Gap of a frustration-free condensate with 3 modes

N bosons with annihilators a, b, c have the Hamiltonian H/N, where H = 3B₁†B₁ + 2B₂†B₂ + 3B₃†B₃ + B₄†B₄ + B₅†B₅ + B₆†B₆ and
B₁ = a² − 2ac
B₂ = ab − ac
B₃ = ab − 2b²
B₄ = ab − 2bc
B₅ = ab − 2c²
B₆ = ac − 2b²
Bound the least nonzero level Δ as N → ∞.

All bounds are rounded outwards (lower ones down, upper ones up). The percentage width comes from the printed bounds.

H is a sum of positive terms hᵢⱼ, one for each pair of particles. On monomials in the creation operators it acts by differentiation, and is an integer matrix. Two particles: H = [[6,0,−6,0,0,0], [0,7,−2,−12,−2,−4], [−12,−2,15,−4,0,0], [0,−6,−2,32,0,0], [0,−2,0,0,4,0], [0,−2,0,0,0,8]] on a²,ab,ac,b²,bc,c². So a pair term has norm at most 34.904.

Upper bounds. A condensate φ on which every B vanishes has zero energy. Move one boson to an eigenvector of the weighted sum of ∇B∇Bᵀ/|φ|². That state is an eigenstate of H/N up to an error of order 1/√N, so each nonzero eigenvalue x is at least Δ. For example, by amplitudes a:b:c,
2:1:1 has [[9,−4,−14], [−4,20,−12], [−14,−12,40]]/3, x(3x² − 69x + 328) = 0, so Δ ≤ (69 − 5√33)/6 ≤ 6.713.

Lower bounds. H² sums products of pair terms that coincide (≥ 0), share one particle (T) or are disjoint (R ≥ 0). If T + tR ≥ κH for n particles and some fixed t, averaging over the n-subsets of N particles gives T + tR(n − 3)/(N − 3) ≥ κH(N − 2)/(n − 2). For large N the left side is at most H², so Δ ≥ κ/(n − 2). For n = 3, κ is the least generalized eigenvalue away from the zero mode. On the class of connected states on which H acts:
a³,a²b,a²c,ab²,abc,ac²,b³,b²c,bc²,c³: H = [[18,0,−12,0,0,0,0,0,0,0], [0,20,−4,−12,−8,−4,0,0,0,0], [−36,−4,36,−4,0,−12,0,0,0,0], [0,−12,−4,46,−2,0,−36,−4,−4,0], [0,−16,0,−4,26,−4,−12,−12,−4,−12], [0,−4,−12,0,−2,38,0,−4,0,0], [0,0,0,−12,−2,0,96,0,0,0], [0,0,0,−4,−6,−4,0,40,0,0], [0,0,0,−4,−2,0,0,0,16,0], [0,0,0,0,−2,0,0,0,0,24]], T = [[432,24,−396,24,0,144,0,0,0,0], [72,322,−88,−308,−188,−92,456,160,80,96], [−1188,−88,1178,−116,48,−628,144,40,16,0], [72,−308,−116,1370,64,96,−3708,−276,−180,24], [0,−376,96,128,482,−112,−828,−308,−116,−420], [432,−92,−628,96,−56,938,24,−124,0,0], [0,152,48,−1236,−138,8,6360,48,32,24], [0,160,40,−276,−154,−124,144,560,8,0], [0,80,16,−180,−58,0,96,8,168,0], [0,32,0,8,−70,0,24,0,0,384]], κ = −0.3387
That proves nothing.

Lower bounds on Δ as n grows. Knabe's version uses only the n-particle gap ε and the pair term's norm, and the other columns are κ/(n − 2):
n | largest matrix | gap ε of H ≥ | Knabe (ε − 34.904)/(n − 2) | t = 0 | t = 1 | t = 100 | seconds
3 | 10 | 6.518 | none | fails (≈ −0.34) | fails (≈ −0.34) | fails (≈ −0.34) | 0.02
4 | 15 | 11.11 | none | 1.05 | 1.53 | 6.18 | 0.03
5 | 21 | 16.13 | none | 1.62 | 2.36 | 6.48 | 0.03
7 | 36 | 27.3 | none | 2.14 | 3.25 | 6.60 | 0.03
10 | 66 | 45.96 | 1.382 | 2.44 | 4.03 | 6.657 | 0.04
15 | 136 | 79.17 | 3.40 | 2.63 | 4.79 | 6.682 | 0.1
25 | 351 | 146.7 | 4.86 | 2.77 | 5.52 | 6.696 | 0.8

So 6.696 ≤ Δ ≤ 6.713, a width of 0.25% of the upper bound. A worst state (uncertified) at n = 25, t = 100 has mean composition 65:19:16%, against 67:17:17% (100% in all before rounding) for the best condensate above.